He⁺ in a harmonic wire, m = 1: a short moment bootstrap, with its complete proof

An electron moves at distance r from a charge 2 fixed at the origin, and at distance ρ from the z axis. A harmonic trap centred on the origin has frequency 0 along z and 0.3 across. E is the lowest level with angular momentum 1 about the z axis. In atomic units
  H = −∇²/2 + V, with V = 9ρ²/200 − 2/r.
A large variational calculation gives a computed E, which guides the searches but is not used in the proofs. The task is to bound E from both sides without a basis set, by a proof that can be checked by hand.

The configurations are 0 ≤ ρ ≤ r. The lowest state is unique and has no nodes beyond those that its symmetry forces, so it is χ times a function of r and ρ, where χ = x + iy. As ∇²χ = 0, ∇²(χf) = χΔf, where Δf = ∇²f + 2∇χ·∇f/χ. Then
  |∇r|² = 1, |∇ρ|² = 1, ∇r·∇ρ = ρ/r, Δr = 4/r, Δρ = 3/ρ.

Let ψ be the lowest state, ⟨X⟩ the mean of X with weight |ψ|², and g = ∇ ln(ψ/χ). For any function f, ⟨f(H − E)⟩ = 0, which after integrating by parts reads
  ⟨f|g|²/2 + f(V − E) − Δf/4⟩ = 0.
For any vector field Y, integrating by parts gives
  ⟨Y·g + div Y/2⟩ = 0,
where div includes the weight |χ|², so that div(h∇v) = ∇h·∇v + hΔv. Here Y and ∇f must stay bounded near the charges, have no jumps, and grow at most like a power, so that no boundary term is left. The bootstrap keeps a few of these identities, forgets that they come from a wave function, and allows any probability distribution of the configuration and of g that satisfies them. The bound is the lowest energy of any allowed distribution. An identity that this distribution already satisfies can't improve it alone. One that it violates may not either, if other distributions tie with it. To prove a bound, add the identities with multipliers, so that f and Y become sums, and κ multiplies the virial theorem, ⟨|g|²/2 − V′/2⟩ = 0, where V′ is the derivative of V with respect to a dilation, which multiplies each term by its degree in length. Completing the square in g gives
  ⟨f(V − E) − κV′/2 − Δf/4 + div Y/2 − |Y|²/(2(f + κ))⟩ ≤ 0, provided that f ≥ 0 and f + κ ≥ 0.
So if the function in these brackets is nowhere negative with E₀ in place of E, then (E − E₀)⟨f⟩ ≥ 0, and E ≥ E₀. “Proved” means that this was verified rigorously for all configurations by Bernstein subdivision. Proved bounds are rounded outwards, the window comes from the printed bounds, and its percentage is rounded up. Limits are for ε → 0⁺, and a vanishing probability can still add to a mean that is large there. The distributions are rounded, so they meet even the kept identities only to within about 3% of their terms.

Each round scans a list of 11 simple identities for single additions, taking each f with its matching Y. It also looks for groups, by adding all the identities up to some degree and, if they gain, dropping the least useful in turn. It sets aside additions that gain too little, are numerically doubtful, or would bring more than 6 new identities or 12 in all. Of the rest it keeps the one with the largest estimate of ln(old gap/new gap)/(n + 1), even if another has a better bound. Here n is the number of identities added, and the gap is to the computed E. Any other additions shown are picked afterwards, and only if their bounds are worse and don't nearly tie. The tests on the distributions also come afterwards, and play no part in the choice.

Start with (1) and (2):
  (1) f = 1: ⟨|g|²⟩/2 + 9⟨ρ²⟩/200 − 2⟨1/r⟩ − E = 0.
  (2) Y = ∇r: ⟨∇r·g⟩ + 2⟨1/r⟩ = 0.
With f = 1 and Y = ∇r, E ≥ −0.5 is proved.
The allowed distribution with the lowest energy is about this one (computed), which no wave function has:
  probability 0.5 at r = 1/ε, ρ = 0 (far away, along the axis), with g = −∇r
  probability 0.5 at r = 1, ρ = 0 (along the axis), with g = −∇r

Round 1. Some of the candidate identities, tested on this distribution with E = −0.5:
  (3) The virial theorem, from ⟨[H, G]⟩ = 0 for the generator G of dilations: ⟨|g|²⟩/2 − ⟨1/r⟩ − 9⟨ρ²⟩/200 = 0.
    Here the left side is 0.500 − 0.500 + 0 ≈ 0.000.
  (4) Y = ρ∇ρ: ⟨ρ∇ρ·g⟩ + 2 = 0.
    Here the left side is 0 + 2.00 ≈ 2.00.
  (5) f = r: ⟨r|g|²⟩/2 − ⟨1/r⟩ − 2 + 9⟨rρ²⟩/200 − E⟨r⟩ = 0.
    Here the left side tends to +∞.
  (6) Y = r∇r: ⟨r∇r·g⟩ + 5/2 = 0.
    Here the left side tends to −∞.
Adding identities to those kept so far would give (computed):
  (3): no gain (meaning under about 1% of what is left to gain)
  (4): E ≥ −0.355
  (5) and (6): no gain
Keep (4). The optimum is near f = 1 and Y = 1.04∇r + 0.0992ρ∇ρ.
The search goes on, and adds identities in three more rounds. A short proof is then sought for each round in turn, from the last back, and this is the latest round that gives one. The best bound proved along the way, by Bernstein subdivision, is E ≥ −0.310533, with f = 1 + 0.08817r + 0.0021r² + 0.001246ρ², Y = (1.076204 + 0.1462r + 0.001r² + 0.00315ρ²)∇r + (0.025672ρ + 0.039rρ)∇ρ and κ = 0.064.

For a short proof, settle for E₀ = −0.36. Try larger and larger scales for the multipliers, rounding them to whole numbers one at a time and optimizing the rest again. The shortest proof found has f = 8 and Y = 8∇r + ρ∇ρ. Then
  Δf = 0
  div Y = 32/r + 4
  |Y|² = 64 + 16ρ²/r + ρ²
  U = f(V − E₀) − Δf/4 + div Y/2 = 4.88 + 0.36ρ²
No term of f is negative, so it remains to show that 2fU ≥ |Y|². Multiply by D = 25r, which is positive:
  2DU = 244r + 18rρ²
  D|Y|² = 1600r + 400ρ² + 25rρ²
  N = D(2fU − |Y|²) = 352r − 400ρ² + 119rρ²
Put r = ρ + v, with ρ ≥ 0 and v ≥ 0. Then
  N = 352ρ + 352v − 400ρ² + 119ρ³ + 119ρ²v = 62ρ(2 − ρ)² + 19ρ(4 − 3ρ)²/3 + 8ρ/3 + 352v + 119ρ²v
In the final forms, every term is a product of squares and of factors that are nonnegative in the allowed ranges, so N ≥ 0 everywhere, and E ≥ −0.36.

For an upper bound, try ψ = χP exp(−S), with S = αr and P a polynomial. With the parameters optimized (computed), a constant polynomial gives −0.2962.
For one more term in it, eight candidates are tried. The best, and a few of those that do clearly worse, would give:
  r²: −0.3057
  rρ²: −0.3051
  ρ²: −0.3074
Keep ρ².

Take S = 8r/7 and P = 29 − ρ². By the variational principle E ≤ ⟨WP² + |∇P|²/2⟩/⟨P²⟩, where ⟨X⟩ is now the mean of X with weight |χ|² exp(−2S). Here
  W = V + ΔS/2 − |∇S|²/2 = 2/(7r) − 32/49 + 9ρ²/200
  P² = 841 − 58ρ² + ρ⁴
  |∇P|²/2 = 2ρ²
Averaged over directions with weight |χ|², ρ² → 4r²/5, ρ⁴ → 24r⁴/35 and ρ⁶ → 64r⁶/105. The radial integral has the weight r⁴, with r from 0 to ∞. Every integrand is then a polynomial times an exponential, and ∫rⁿ exp(−kr) = n!/kⁿ⁺¹. This gives ⟨1/r⟩ = 4/7, ⟨ρ²/r⟩ = 7/4, ⟨ρ²⟩ = 147/32, ⟨ρ⁴/r⟩ = 3087/256, ⟨ρ⁴⟩ ≈ 42.21 and ⟨ρ⁶⟩ ≈ 646.3.
With the exact means, ⟨P²⟩ ≈ 616.77 and ⟨WP² + |∇P|²/2⟩ ≈ −189.07, which proves E ≤ −0.3065.

Together, −0.36 ≤ E ≤ −0.3065, a window of 0.0535. The continuum for this symmetry starts at 0.6, so the state is bound, and the window is at most 6.0% of its binding energy.